The lowest Pᵉ level of three bosons on a centre of charge 18, by projecting the repulsion

Three identical spinless bosons of unit mass and charge −1 move around a fixed charge Z = 18. In the continuum and in atomic units, H = Σᵢ(pᵢ²/2 − 18/rᵢ) + Σᵢ<ⱼ 1/rᵢⱼ. The sector Pᵉ has L = 1 and even parity, with multiplets at E₁ ≤ E₂ ≤ …. Enclose E₁.

Bounds and ranges are rounded outwards (lower ends down, upper ends up), with the blocks' levels rounded down. The shares kept and each step's gap come from the printed numbers.

Without repulsion the orbitals lie at −162/n², and Pᵉ begins with 1s2p3p at −220.5; 1s2p4p at −212.625. So E₁ ≥ −220.5. As Z → ∞ the lowest level becomes 1s2p3p. The hydrogenic Slater integrals of 1s2p3p, in units of Z, are F⁰ = 59/243, G¹ = 112/2187 for 1s2p; F⁰ = 1783/16384, G¹ = 891/65536 for 1s3p; F⁰ = 36697/390625, F² = 2022/78125, G⁰ = 96768/9765625, G² = 110592/9765625 for 2p3p.

For a projector P on pair functions, Cauchy–Schwarz gives 1/r₁₂ ≥ P(P r₁₂ P)⁻¹P (Bazley). With a single function this replaces ⟨1/r₁₂⟩ by 1/⟨r₁₂⟩. At Z = 18 the three pairs of 1s2p3p Pᵉ are:
pair | number | ⟨1/r₁₂⟩ | ⟨r₁₂⟩ | share kept
1s2p P° | 1 | F⁰ + G¹/3 = 4.678 | 0.2838 | 75%
1s3p P° | 1 | F⁰ + G¹/3 = 2.040 | 0.6990 | 70%
2p3p Pᵉ | 1 | F⁰ − F²/5 − G⁰ + G²/5 = 1.460 | 0.7661 | 89%
Summed over pairs, that keeps 6.26 of a repulsion of 8.18.

Let P cover all pairs from 1s, 2p–3p, so that a boson outside this set feels no repulsion. Lower all omitted orbitals of each l to the first of them, written for instance ≥4p (Fox). This comparison Hamiltonian splits into blocks. The inner block, with all three in the set, has one state, at −213.987. The others have infinitely degenerate levels. Here are the lowest few, one for each symmetry of the core, which is named by its largest component:
1s2p P° + ≥4p: −198.809 − 162/16 ≥ −208.934
1s + ≥3d, ≥3d: −162.000 − 162/9 − 162/9 ≥ −198.000
No such block undercuts −213.987, so E₁ ≥ −213.987.

Next we add hydrogenic shells or compact orbitals r^(l+j) exp(−14.4r), j = 0, 1, …, whose one-boson levels are also replaced by lower bounds. Compact (1,1) means one s and one p in all. At each step E₁ lies above the lesser of the two block columns, and below full CI in the same orbitals, all verified in interval arithmetic. Gaps are relative to 7.860, the best CI energy's rise above −220.5, and times leave out the integrals and the other moves.
step | added | states | inner block's lowest level | lowest other block | CI | gap | seconds | other moves tried, and their gaps
1 | 1s, 2p–3p | 1 | −213.987 | P° + ≥4p at −208.934 | −212.321 | 21% | 0.07 | –
2 | compact (1,1) | 6 | −213.257 | P° + ≥4p at −208.447 | −212.457 | 10% | 0.02 | 4p: 17%
3 | compact (2,2,1) | 34 | −212.961 | P° + ≥4p at −208.268 | −212.547 | 5.3% | 0.02 | 4p: 7.6%
4 | compact (3,3,2,1) | 118 | −212.835 | P° + ≥4p at −208.218 | −212.593 | 3.1% | 0.04 | 4p: 3.9%; 3d: 4.8%
5 | compact (5,4,3,2) | 318 | −212.771 | P° + ≥4p at −208.189 | −212.619 | 1.9% | 0.2 | 4p: 2.4%; 3d: 2.8%
6 | compact (7,6,5,4,3) | 1578 | −212.715 | P° + ≥4p at −208.159 | −212.637 | 0.99% | 0.2 | 4p: 1.6%; 3d: 1.8%
7 | 4p | 1791 | −212.714 | P° + ≥5p at −204.514 | −212.640 | 0.94% | 0.2 | 3d: 0.97%
8 | 3d | 2091 | −212.712 | P° + ≥5p at −204.513 | −212.640 | 0.92% | 0.3 | 5p: 0.94%
Thus −212.712 ≤ E₁ ≤ −212.640, from step 8.

These diagnostics are uncertified, and use unrounded values. The last CI state's repulsion of 7.54 comes mainly from the pair symmetries below. The fourth column is the share that the projection misses in each step's own CI state. The last is how far the lowest inner level, whichever state that then is, falls if this symmetry's repulsion is dropped.
symmetry | pairs | repulsion | missed at steps 1–8 | fall
P° | 2.00 | 6.20 | 22%, 6.4%, 3.8%, 2.4%, 1.8%, 1.1%, 1.1%, 1.1% | 6.35
Pᵉ | 1.00 | 1.34 | 11%, 5.3%, 3.4%, 1.9%, 0.73%, 0.088%, 0.085%, 0.024% | 1.36
In all 0.070 is missed, 99.5% of it in P° pairs, against a last gap of 0.072. Traces aside, the CI state (in brackets, the inner block's) has 1.000 (1.000) s and 2.000 (2.000) p bosons, and in unscreened orbitals it includes 97.7% (97.7%) 1s2p3p and 1.7% (1.6%) 1s2p4p.

A core with L = 0 and even parity can't couple with a free boson to Pᵉ. The Pᵉ continuum starts at the lowest P° level of two bosons, which a separate calculation puts in [−197.979, −197.977]. So E₁ is bound by 14.661 to 14.735. With the inner block's next level in place of its lowest, the lower bound on E₂ first clears −212.640 at step 1, with −208.934, and reaches −206.216 at step 8, which proves E₂ − E₁ ≥ 6.424.

Beyond first order, Δ = E₁ + (49/72)Z² − 0.45435Z lies in [−0.391, −0.318]. Projection and CI at other charges give:
Z = 6 (1s, 2p–5p, 3d + 25 compact): E₁ in [−22.104, −22.089], Δ in [−0.331, −0.315]
Z = 10 (1s, 2p–4p, 3d + 25 compact): E₁ in [−63.863, −63.829], Δ in [−0.351, −0.316]